Consistent marginals for the spin-(½, 1) XX chain with single-ion anisotropy

Each cell n ∈ ℤ has spins aₙ and bₙ of lengths ½ and 1 (ħ = 1), and

H = Σₙ [aˣₙbˣₙ + aʸₙbʸₙ + bˣₙaˣₙ₊₁ + bʸₙaʸₙ₊₁ − (bᶻₙ)²].

Bound the ground-state energy per cell, e, by requiring a cluster's density matrix to look translation invariant.

Gaps and percentages come from the printed, rounded numbers, unless stated otherwise.

On the consecutive sites b₁, a₂, b₂, a₃, b₃ (written b₁…b₃), sharing each term equally among its copies gives

K = (1/2) (aˣ₂bˣ₂ + aʸ₂bʸ₂ + aˣ₃bˣ₃ + aʸ₃bʸ₃ + bˣ₁aˣ₂ + bʸ₁aʸ₂ + bˣ₂aˣ₃ + bʸ₂aʸ₃) − (1/3) [(bᶻ₁)² + (bᶻ₂)² + (bᶻ₃)²],

whose translates add up to H. The lowest sectors of K begin at −1.7689 for total Sᶻ = 0 (26 states), −1.746 for ±1 (22) and −1.767 for ±2 (13). So e ≥ −1.7689 (bounds are verified and rounded outwards). Averaged over translations, the true state has the same reduced density matrix (marginal) on b₁a₂b₂ and b₂a₃b₃, and minimizing ⟨K⟩ under that condition raises the bound to −1.7482. To see what matters, each row below requires one more operator to have the same mean on all its copies in the cluster. Each was picked for its gain and simplicity, from up to 13 tried at that step. Any last rows that gained almost nothing are left out.

operator | copies' means in the previous optimal density matrix | e ≥ | part of the full gain so far | lost if only this row is dropped (from unrounded values)
(bᶻₙ)² | 0.79, 0.59, 0.79 | −1.7493 | 95% | 30%
{aₙ₊₁·bₙ, bₙ·bₙ₊₁} (anticommutator) | −1.337, −1.302 | −1.7491 | 96% | 2%
aᶻₙbᶻₙ | −0.123, −0.134 | −1.7490 | 96% | 1%
{bₙ·bₙ₊₁, bₙ₊₁·aₙ₊₁} (anticommutator) | −1.297, −1.333 | −1.7487 | 98% | 1%

The multipliers of these conditions add terms that cancel between translates. Rounded, they give the certificate

K′ = 0.5 (aˣ₂bˣ₂ + aʸ₂bʸ₂) + 0.5 (aˣ₃bˣ₃ + aʸ₃bʸ₃) + 0.5 (bˣ₁aˣ₂ + bʸ₁aʸ₂) + 0.5 (bˣ₂aˣ₃ + bʸ₂aʸ₃) − 0.25 (bᶻ₁)² − 0.5 (bᶻ₂)² − 0.25 (bᶻ₃)².

The multiplier of {aₙ₊₁·bₙ, bₙ·bₙ₊₁} rounds to zero. The multiplier of aᶻₙbᶻₙ rounds to zero. The multiplier of {bₙ·bₙ₊₁, bₙ₊₁·aₙ₊₁} rounds to zero. The lowest sectors of K′ begin at −1.7494 for total Sᶻ = 0, −1.744 for ±1 and −1.7489 for ±2. So e ≥ −1.7494. The last row's −1.7487 uses the multipliers before rounding, and the full −1.7482 uses all the conditions, in separate certificates.

Matrix-product states of bond dimension χ give e ≤ −1.730 (χ = 2), −1.7356 (χ = 4), −1.7364 (χ = 8) and −1.7365 (χ = 16 to 32). The best product state found has −1.6180, so the correlation energy is about 0.1185. The table's three lower bounds impose no condition, equal means for the terms of H, and equal marginals. The gap from the third to −1.7365 is given relative to the correlation energy.

best cluster tried of each length | states | no condition | terms of H | marginals | gap | time
b₁a₂b₂ | 18 | −1.781 | −1.781 | −1.781 | 38% | 0.04 s
a₁…b₂ | 36 | −1.900 | −1.770 | −1.765 | 24% | 0.07 s
b₁…b₃ | 108 | −1.7689 | −1.7493 | −1.7482 | 9.9% | 0.1 s
a₁…b₃ | 216 | −1.816 | −1.7466 | −1.7421 | 4.7% | 0.2 s
a₁…a₄ | 432 | −1.803 | −1.7465 | −1.7416 | 4.3% | 0.9 s

Hence −1.7416 ≤ e ≤ −1.7365. The lower bound comes from the marginals on a₁…a₄, by a separate certificate that is not printed. On a₁…a₄, operators outside H close 49% of the gap left at −1.7465.

uncertified mean | optimum on 5 spins | on 7 | trial state
aˣₙbˣₙ + aʸₙbʸₙ | −0.537 | −0.529 | −0.521
bˣₙaˣₙ₊₁ + bʸₙaʸₙ₊₁ | −0.537 | −0.529 | −0.521
(bᶻₙ)² | 0.674 | 0.684 | 0.694
{aₙ₊₁·bₙ, bₙ·bₙ₊₁} | −1.317 | −1.280 | −1.255
aᶻₙbᶻₙ | −0.126 | −0.133 | −0.140
{bₙ·bₙ₊₁, bₙ₊₁·aₙ₊₁} | −1.317 | −1.280 | −1.255

The optimum has entropy under 0.01 bits on b₁…b₃ but 1.81 on b₁a₂b₂, a drop that no translation-invariant state can have. On a₁…a₄ the drop is 0.49 bits.

With coefficient g on O = (bᶻₙ)², equal marginals within a₁…a₄ and freshly optimized trial states with χ ≤ 16 give:

g | e ≥ | e ≤ | product state | gap | ⟨O⟩ at the optimum | in the trial state
−0.25 | −1.299 | −1.279 | −1.133 | 14% | 0.498 | 0.519
−0.5 | −1.430 | −1.417 | −1.281 | 9.6% | 0.558 | 0.580
−1 | −1.7416 | −1.7365 | −1.6180 | 4.3% | 0.684 | 0.694
−1.5 | −2.1158 | −2.1105 | −2.0000 | 4.8% | 0.801 | 0.808
−2 | −2.5283 | −2.5252 | −2.4142 | 2.8% | 0.846 | 0.849